Two electrons in a prolate quantum dot

Two electrons in a trap with frequencies 2.5, 2.5 and 1 have the relative Hamiltonian H = p² + ¼[6.25(x² + y²) + z²] + λ/r on ℝ³, in oscillator units, with λ = 14. E₁ ≤ E₂ ≤ … are its singlet levels that are even in z, with angular momentum 0 about that axis.

Bounds, including ρ, are rounded outwards (lower ones down, upper ones up). Gaps come from the printed numbers.

At λ = 0, the levels (i + ½) + 2.5(j + 1), with i even and j = 0, 2, …, begin with 3 at (0, 0), 5 at (2, 0), 7 at (4, 0), 8 at (0, 2), 9 at (6, 0), 10 at (2, 2), 11 at (8, 0), 12 at (4, 2) and 13 at (0, 4). The tangent 14/r ≥ 21/3.05 − 7r²/3.05³ takes 0.98687 off each squared trap frequency, leaving modes 0.1146 and 2.2942. So E₁ ≥ 9.236 from 6.8852 + 0.5 × 0.1146 + 1 × 2.2942 and E₂ ≥ 9.465 from 6.8852 + 2.5 × 0.1146 + 1 × 2.2942.

Trial functions are rᵏ Y(l, m = 0) exp(−0.4r²), with θ the angle from the z axis and |l| ≤ k ≤ D. H sends rᵏ to [l(l + 1) − k(k + 1)]rᵏ⁻² + λrᵏ⁻¹ + (1.6k + 2.4)rᵏ + (0.9225 − 1.3125 cos²θ)rᵏ⁺², and between l = 0, 2 and 4, cos²θ has diagonal 1/3, 11/21, 39/77 and couplings √(4/45) and √(16/245).

Levels rise with λ, and if Eₙ₊₁ ≥ ρ, a state with mean η < ρ and variance σ² proves Eₙ ≥ η − σ²/(ρ − η). So start from E₉ ≥ 13, and raise λ while the Ritz value of E₈ (D = 28) stays under that.
λ | Ritz values just below η | η − σ²/(ρ − η) | from here on
2.25 | 9.59, 10.00, 11.13, 11.88 | 12.9132 − (6.5×10⁻⁷)/(13 − 12.9132) | E₈ ≥ 12.913
4.5 | 9.15, 10.69, 11.10, 12.21 | 12.7872 − (3.1×10⁻⁶)/(12.913 − 12.7872) | E₇ ≥ 12.787
5.75 | 8.38, 9.75, 11.20, 11.68 | 12.7574 − (1.6×10⁻⁶)/(12.787 − 12.7574) | E₆ ≥ 12.757
8.25 | 7.99, 9.56, 10.94, 12.21 | 12.7217 − (1.4×10⁻⁷)/(12.757 − 12.7217) | E₅ ≥ 12.721
9.25 | 8.38, 9.97, 11.40 | 12.6168 − (5.8×10⁻⁷)/(12.721 − 12.6168) | E₄ ≥ 12.616
12 | 9.38, 11.02 | 12.5525 − (2.6×10⁻⁷)/(12.616 − 12.5525) | E₃ ≥ 12.552

At λ = 14, take ρ = 12.552. On the lowest two Ritz vectors, each negative eigenvalue μ of H − ρ against (H − ρ)² gives one of Lehmann's lower bounds ρ + 1/μ, from E₂ down. E₁'s gap is relative to its Coulomb shift 7.06.
D | functions | E₂ | E₁ | σ² for E₁ | gap | time
4 | 9 | [10.01, 13.68] | ≤ 10.650 | 2.2 | – | 7 ms
6 | 16 | [10.18, 12.54] | [−135.00, 10.23] | 0.91 | 2057% | 10 ms
8 | 25 | [10.24, 12.00] | [8.75, 10.10] | 0.30 | 19% | 10 ms
12 | 49 | [11.48, 11.74] | [10.0548, 10.0612] | 0.013 | 0.091% | 20 ms
16 | 81 | [11.7053, 11.7149] | [10.06010, 10.06022] | 0.00026 | 0.0017% | 40 ms
24 | 169 | [11.7143993, 11.7144019] | [10.060201033, 10.060201047] | 3.1×10⁻⁸ | 2.0×10⁻⁷% | 0.097 s
Neither 5 nor 9.465 could have served as Temple's ρ for E₁. E₁'s trial state has weights 0.2089, 0.4976, 0.2252, 0.0564, 0.0101, 0.0015, 0.0002 in l = 0, 2, 4, 6, 8, 10, 12, and under 0.0001 in each other l.